How low can the energy of BeH₂ go?

6 nonrelativistic electrons move in the continuum among 3 fixed point nuclei: one of charge 4 and two of charge 1. All Coulomb terms are included. E is the infimum of the ground-state energy, in hartrees, over all positions of the nuclei at which balls around them don't overlap, of radius 1 bohr for Be and 0.6 bohr for H. Bound it by hand.

Final and intermediate bounds are rounded outwards (lower ones down, upper ones up) unless marked ≈, with the constant K rounded down. Gaps come from the printed bounds.

1. The united atom. Drop every repulsion, and give a nucleus of charge Z the share Z/6 of the kinetic energy. The Hamiltonian becomes an average of bare atoms of charge 6, whose shells fill as 2, 4:
E ≥ −18·(2 + 4/4) = −54.

2. The nearest nucleus. The potential is linear in each nuclear charge, so at worst each is 0 or 4. By Baxter's inequality the whole potential energy is at least −Σ 9/dᵢ, where dᵢ is electron i's distance from the nearest nucleus. The kinetic energy at density ρ is at least K∫ρ^(5/3) (Lieb–Thirring), with K = 2.23 (Frank, Hundertmark, Jex and Nam), and Kρ^(5/3) − Wρ ≥ −cW₊^(5/2) with c = 0.4(0.6/K)^(3/2). Here c ≤ 0.0559. For W = 9/d − 9/0.36, ∫W₊^(5/2) ≤ 3·(5π²/4)·9^(5/2)·√0.36 ≤ 5397, so
E ≥ −0.0559·5397 − 6·9/0.36 ≥ −451.70.

3. Neutral balls. By Lieb and Oxford, Σ 1/rᵢⱼ averages at least the Hartree energy D less 1.68∫ρ^(4/3). Since 1.68ρ^(4/3) ≤ 0.46ρ^(5/3) + 0.84²ρ/0.46, that costs 0.84²·6/0.46 ≤ 9.204 and leaves K = 1.77, with c ≤ 0.0790. Replace D by its tangent at a set of spherical clouds, each of which screens one nucleus to W = Z(1 − r/R)²/r within a radius R that fits in its ball. By Newton's theorem the clouds' mutual energy cancels the nuclear repulsion. Each cloud's own energy is 2Z²/(3R), and ∫W^(5/2) = (2048π/693)Z^(5/2)√R.
Be, with R = 0.94: 2·4²/(3·0.94) + 0.0790·(2048π/693)·4^(5/2)·√0.94 ≤ 34.11
H, with R = 0.6: 2·1²/(3·0.6) + 0.0790·(2048π/693)·1^(5/2)·√0.6 ≤ 1.680
So E ≥ −34.11 − 2·1.680 − 9.204 ≥ −46.68.

4. Separate atoms as the trial state. For this bound, take the filling 1s² 2p², which needn't be the atom's own. Average over determinants and drop exchange. By Newton's theorem each pair repels by at most ⟨1/r⟩ of its later member, so each subshell sees a point charge Z* and can be hydrogenic. Within a nodeless one there is a further factor 1 − C(4n, 2n)/16ⁿ, at most 5/8 for 1s and 0.73 for 2p.
Be 1s²: Z* = 4 − 5/16 = 3.6875, energy −2·3.6875²/2 ≤ −13.59
Be 2p²: Z* = 4 − 2 − 0.5·0.73 = 1.635, energy −2·1.635²/8 ≤ −0.66
A hydrogen atom has −1/2.
Adding the atoms, E ≤ −14.25 − 2·1/2 = −15.25.

Result: −46.68 ≤ E ≤ −15.25. Relative to the trial state's total binding, 15.25, the gaps are 254% (united atom), 2862% (Baxter and Lieb–Thirring) and 206% (neutral balls). Step 1 isn't extensive: for 5 copies of BeH₂ the united atom gives −450·(2 + 8/4 + 18/9 + 2/16) ≈ −2756, below step 2's −2258.5.